Certified bond orders and spin densities of a C₁₂H₁₂ non-Kekulé diradical with one square in the Hubbard model

The molecule is C₁₂H₁₂, with the SMILES [CH2]C(=C)C=CC=C([CH2])C1=CC=C1. Its 12 carbons, numbered in that order, have one π orbital each, and the 12 bonds are 1–2–3, 4–5–6–7–8, 9–10–11–12, 2–4, 7–9 and 9–12. The Hamiltonian is H = −t Σ hᵢⱼ + U Σ nᵢ↑nᵢ↓, where hᵢⱼ = Σσ (c†ᵢσ cⱼσ + h.c.) hops along a bond. Here t = 1 and U = 6, so energies are in units of t.

Consider the lowest state of this finite lattice model with 12 π electrons and total spin S = Sᶻ = 1, or the equal mixture if there are several. We bound its expectation values of 12 local operators X, such as h₇₈, Sᶻ₁, n₁↑n₁↓ and S₇·S₈. A bond's order is ⟨hᵢⱼ⟩/2.

Bounds are rounded outwards (lower ones down, upper ones up, after a tiny safety margin that can shift even round values). Ratios and percentages come from the printed numbers.

The Hückel levels are ±2.266, ±1.914, ±1.529, ±0.930 and 0 (four times), so 12 free electrons leave an open shell, with four in the four orbitals at 0. A Lanczos vector of spin 1 over 627,264 determinants shows that the lowest triplet has ⟨H⟩ ≤ −4.7860, against −3.8272 for the best determinant found, a correlation energy of 0.9588. So that triplet's ⟨X⟩ lies between the least and greatest values over all moments that obey its ceiling on ⟨H⟩, make ⟨A†B⟩ a positive semidefinite matrix, and have ⟨A†Z⟩ = 0 for Z = Σnᵢ − 12 and the total Sᶻ − 1 and S⁺. They are also invariant under particle–hole conjugation and the four permutations of the atoms that preserve H. A and B run over 1, cᵢσ, nᵢ, nᵢ↑nᵢ↓, cᵢ↑cᵢ↓ and the spins Sᵢ and the families below, together with adjoints, spin-rotated images and i ↔ j.

level | added | moments | ⟨H⟩ ≥ | room under the ceiling | room/correlation energy | seconds for all X
1 | nᵢ↓cᵢ↑ on the 12 atoms | 533 | −5.8674 | 1.0814 | 113% | 8.5
2 | Sᶻᵢcⱼ↑ + S⁻ᵢcⱼ↓ on the 12 bonds | 1002 | −5.1919 | 0.4059 | 42% | 30
3 | Sᶻᵢcₖ↑ + S⁻ᵢcₖ↓ on the 13 pairs i, k two bonds apart | 1844 | −4.9555 | 0.1695 | 18% | 120
4 | stationarity conditions, ⟨[H, A†B]⟩ = 0, true of any eigenstate, for A and B of the form cᵢ↑ or nᵢ↓cᵢ↑ | 1975 | −4.9538 | 0.1678 | 18% | 190

Each end of each interval on ⟨X⟩ has its own verified certificate.

X | level 1 | level 2 | level 3 | level 4 | symmetry-averaged trial state
h₁₂ | [−0.15, 1.39] | [0.18, 1.20] | [0.385, 1.052] | [0.462, 0.989] | 0.767
h₂₄ | [−0.52, 1.79] | [−0.08, 1.49] | [0.168, 1.216] | [0.208, 1.145] | 0.608
h₄₅ | [−0.50, 1.85] | [−0.01, 1.58] | [0.281, 1.362] | [0.318, 1.333] | 0.800
h₇₈ | [−0.52, 1.85] | [−0.08, 1.59] | [0.216, 1.360] | [0.275, 1.263] | 0.894
h₇₉ | [−0.52, 1.75] | [−0.09, 1.42] | [0.140, 1.164] | [0.174, 1.129] | 0.544
h₇₈ − h₇₉ | [−1.77, 1.88] | [−1.15, 1.34] | [−0.714, 1.009] | [−0.646, 0.941] | 0.350
Sᶻ₁ | [−0.31, 0.51] | [−0.30, 0.50] | [−0.113, 0.474] | [−0.108, 0.469] | 0.369
Sᶻ₂ | [−0.31, 0.50] | [−0.31, 0.40] | [−0.294, 0.214] | [−0.285, 0.197] | −0.184
n₁↑n₁↓ | [−0.001, 0.146] | [0.002, 0.090] | [0.008, 0.067] | [0.016, 0.061] | 0.031
n₂↑n₂↓ | [0.00, 0.31] | [0.016, 0.174] | [0.032, 0.135] | [0.049, 0.126] | 0.075
S₇·S₈ | [−0.75, 0.75] | [−0.71, 0.23] | [−0.659, 0.030] | [−0.644, 0.025] | −0.478
S₇·S₉ | [−0.75, 0.75] | [−0.65, 0.22] | [−0.527, 0.107] | [−0.525, 0.106] | −0.186

No level proves that bond 7–8 has a higher order than 7–9 or that the spin density on atom 2 is negative, as in the trial state. Subtracting level 4's intervals of h₇₈ and h₇₉ would give [−0.854, 1.089], 1.22 times as wide as bounding the difference itself. Stationarity narrows the intervals by 0.5% for S₇·S₉ up to 25% for n₂↑n₂↓.

A worse trial state raises the ceiling. At level 3 the interval for h₇₉ then grows like this:

ceiling raised by | room | interval | width/√room
0 | 0.1695 | [0.140, 1.164] | 2.5
0.2 | 0.3695 | [−0.073, 1.391] | 2.4
0.5 | 0.6695 | [−0.297, 1.602] | 2.3
3 | 3.1695 | [−1.397, 2.001] | 1.9

From the first row to the third, the width goes as the room to the power 0.45, near the ½ expected if the least energy at fixed ⟨X⟩ is quadratic in ⟨X⟩.